Zero-point energy of ²⁰⁵Tl³²S⁺ from local energies

The ³Π state of ²⁰⁵Tl³²S⁺, not rotating and with electron spin ignored, is modelled in cm⁻¹ on the whole line by

H = −0.8777 d²/dx² + V, V = 969y² − 90y³ + 20y⁴, y = 1 − e⁻ˣ < 1.

Here x = 1.2(r − 3.251) for a bond length r in Å, and the reduced mass 27.658 u gives the kinetic coefficient K = 0.8777. V was fitted to CCSD(T)/def2-TZVPP energies from 2.72 to 3.71 Å (rms error 0.6 cm⁻¹ about its unrounded minimum) and made to keep a single well outside that range; the rounded numbers define H.

Enclose the lowest eigenvalue E₀, and test the spectroscopic formulas for ²⁰⁵Tl³²S⁺ against it. All claims are about this model, not about experiment.

Bounds, including any figure marked "at least", are rounded outwards (lower ones down, upper ones up). Slacks and percentages come from the printed numbers.

Expanding, V = 969(x² − 1.093x³ + 0.7433x⁴ + …). Perturbation theory then gives levels Y₀₀ + ωₑ(v + ½) − ωₑxₑ(v + ½)², with ωₑ = 2√(0.8777·969) = 58.326368, ωₑxₑ = 0.987003 and Dunham's constant Y₀₀ = 0.015327.

A Morse curve D(y − η)² has levels (2v + 1)√(KD)(1 − η) − K(v + ½)². With D = 899 and η = 0, V minus that curve is about 70y² − 90y³ + 20y⁴, which is at least 0 (lowest at y = 0.000). So

E₀ ≥ √(0.8777·899) − 0.8777/4 ≥ 27.87.

For A = d/dx + W(y), H = K A†A + U with U = V − KW² + K(1 − y)dW/dy, so E₀ ≥ min U. A linear W repeats the Morse comparison. A term wy² in W would cancel the −90y³ at w ≈ −1.54, and keeps U bounded below for |w| < √(20/0.8777) = 4.77. Take

W = −0.54632 + 33.257y − 1.54y²,
U ≈ 28.92771 + 0.0008149y − 0.5344y² − 0.09582y³ + 17.92y⁴.

U has minima 28.92379 at y = −0.121 and 28.92364 at y = 0.124, so E₀ ≥ 28.9236. That removes 99% of the Morse bound's slack. It is still 0.0080 under the best upper bound below, 28.9316280. In an uncertified grid solution the discarded K⟨A†A⟩ accounts for under 10⁻⁵ cm⁻¹, and the rest is the mean of U above the bound.

From above, take φ = exp(−32.73x − 33.3e⁻ˣ). Integrating by parts, 66.6⟨yⁿ⁺¹⟩ = (1.14 − n)⟨yⁿ⟩ + n⟨yⁿ⁻¹⟩, so ⟨y⟩ = 0.01712, ⟨y²⟩ = 0.015050997, ⟨y³⟩ = 0.00031968 and ⟨y⁴⟩ = 0.00066904. The kinetic energy is 0.8777·32.73/2, and

E₀ ≤ ⟨H⟩ ≈ 14.363561 + 14.584416 − 0.028771 + 0.013381, at most 28.93259.

The local energy Hφ/φ ≈ 28.942 + 4.092y − 4.273y² − 90y³ + 20y⁴ has variance σ² = 0.17266. Also V ≥ 899y², which puts E₁ above 82.29. Temple's inequality, E₀ ≥ ⟨H⟩ − σ²/(E₁ − ⟨H⟩), then lowers ⟨H⟩ by 0.17266/(82.29 − 28.93259) ≈ 0.003236, to E₀ ≥ 28.92935.

Now multiply φ by a polynomial F(y). Any positive ψ gives Barta's bound E₀ ≥ min Hψ/ψ, which is the factorization with W = −ψ′/ψ; a linear program chooses F for it. Temple's bound uses the F of lowest energy (Ritz's). Each slack is the distance below 28.9316280, relative to the anharmonic shift |E₀ − ωₑ/2| = 0.232.

degree ≤ | Barta | slack | Temple | slack | Ritz (upper) | time
0 | −41.24 | 30200% | 28.92935 | 0.98% | 28.93259 | 200 ms
2 | none better | – | 28.9294 | 0.96% | 28.93259 | 400 ms
4 | none better | – | 28.9316216 | 0.0028% | 28.9316296 | 600 ms
6 | none better | – | 28.9316276 | 0.00017% | 28.9316280 | 1.0 s
8 | none better | – | 28.9316279 | 4.3×10⁻⁵% | 28.9316280 | 1.6 s

As x → ∞ (y → 1) the local energy tends to V(1) − Kp² = 899 − 0.8777·32.73² = −41.23867033 for every F that is positive at y = 1, because φ decays faster than the true state. No Barta bound of this form can pass that value.

No Barta bound in the table passes Temple's for φ alone. For ²⁰⁵Tl³²S⁺ the best enclosure is 28.9316279 ≤ E₀ ≤ 28.9316280 cm⁻¹. Hence ωₑ/2 = 29.163 is too high by at least 0.23, ωₑ/2 − ωₑxₑ/4 = 28.9164 is too low by at least 0.015 and ωₑ/2 − ωₑxₑ/4 + Y₀₀ = 28.931760 is too high by at least 0.00013.

Gaps and ratios use the printed bounds unless stated. Intermediate decimals and uncertified values are each rounded from full precision. The final lower bound is the table's at degree 8, and the worked certificates are lower rungs.